The mixture A₄B₃ in a two-dimensional trap, with Gaussian forces

Four bosons A of mass 2 and three bosons B of mass 1 move in ℝ², each with p²/2m + ½mx² (ħ = ω = 1). A pair at distance r has V = −0.2 exp(−r²) for AA, V = −0.4 exp(−r²) for AB and V = 0.2 exp(−r²) for BB. E is the ground-state energy.

Bounds, including those on the pairs' levels, are rounded outwards (lower ones down, upper ones up). The gap and percentages come from the printed numbers.

The total mass is 8 + 3 = 11. Post's identity makes H − 1 a sum of pair terms ½wp² + ½kr² + V, with k = mm′/11 and w = (m + m′)²/(11mm′). Bazley's projection certifies their levels.
pair | number | k | w | √(wk) | first order | level ≥
AA | 6 | 4/11 | 4/11 | 0.3636 | 0.3636 − 0.1000 | 0.2598
AB | 12 | 2/11 | 9/22 | 0.2727 | 0.2727 − 0.1600 | 0.0928
BB | 3 | 1/11 | 4/11 | 0.1818 | 0.1818 + 0.0667 | 0.2413
So E ≥ 1 + 6 × 0.2598 + 12 × 0.0928 + 3 × 0.2413 = 4.3963.

The internal kinetic energy of A₄ and B₃ can be reshared, since any normalized mix of pᵢ − P/N, pⱼ − P′/N′ and two species' relative momentum is conjugate to r, with P and P′ their total momenta. A share s from N bosons of total mass M gives like pairs w = 4s/M, and n unlike pairs √w = Σ√(s(N − 1)²/Mn) + √((M + M′)²/11MM′n). A gives 0.65 (was 8/11) to AA and 0.35 (was 3/11) to AB; B gives 0.92 (was 8/11) to AB and 0.08 (was 3/11) to BB (0.26 s to optimize).
pair | w, rounded down | √(wk) | first order | level ≥
AA | 0.65 × 1/2 ≥ 0.32500 | 0.3438 | 0.3438 − 0.1028 | 0.2369
AB | [√(0.35 × 3/32) + √(0.92 × 1/9) + √(11/288)]² ≥ 0.48483 | 0.2969 | 0.2969 − 0.1519 | 0.1267
BB | 0.08 × 4/3 ≥ 0.10666 | 0.09847 | 0.0985 + 0.0960 | 0.1786
Now E ≥ 1 + 6 × 0.2369 + 12 × 0.1267 + 3 × 0.1786 = 4.4776.

From above take exp(−½Σar²), with a = 0.42 for AA, 0.25 for AB and 0.072 for BB. A pair has ⟨r²⟩ = R and ⟨exp(−r²)⟩ = (1 + R)^(−1), where R is its resistance in a network of conductances a. Modes within A have stiffness 4 × 0.42 + 3 × 0.25 = 2.43 and within B have stiffness 4 × 0.25 + 3 × 0.072 = 1.216. Energies are rounded up.
pair | R | (1/2)a(1/m + 1/m′) | (1/2)kR | ⟨V⟩ | all such pairs
AA | 2/2.43 ≈ 0.82305 | 0.21000 | 0.14965 | −0.10970 | 1.49970
AB | (3/4)/2.43 + (2/3)/1.216 + 1/3.000 ≈ 1.190221 | 0.18750 | 0.10821 | −0.18262 | 1.35708
BB | 2/1.216 ≈ 1.64474 | 0.07200 | 0.07477 | 0.07563 | 0.66720
With the centre of mass, E ≤ 4.5240.

So 4.4776 ≤ E ≤ 4.5240. The gap 0.0464 is 1.5% of the trial state's Σ|⟨V⟩| = 3.08, and resharing closed 64% of Post's. Gaussians of the unrounded widths overshoot the reshared levels by totals of 0.0029 for AA, 0.0307 for AB and 0.0127 for BB, leaving 0.0001 for the trial state's extra kinetic energy and rounding. Attraction wins, as E is below the free 7.

Changing only AB gives:
V for AB | A's share to AB | Post | reshared | upper
0.4 exp(−r²) | 0.13 | 8.219 | 8.266 | 8.355
−0.2 exp(−r²) | 0.29 | 5.533 | 5.565 | 5.589
−0.8 exp(−r²) | 0.471 | 1.828 | 2.094 | 2.190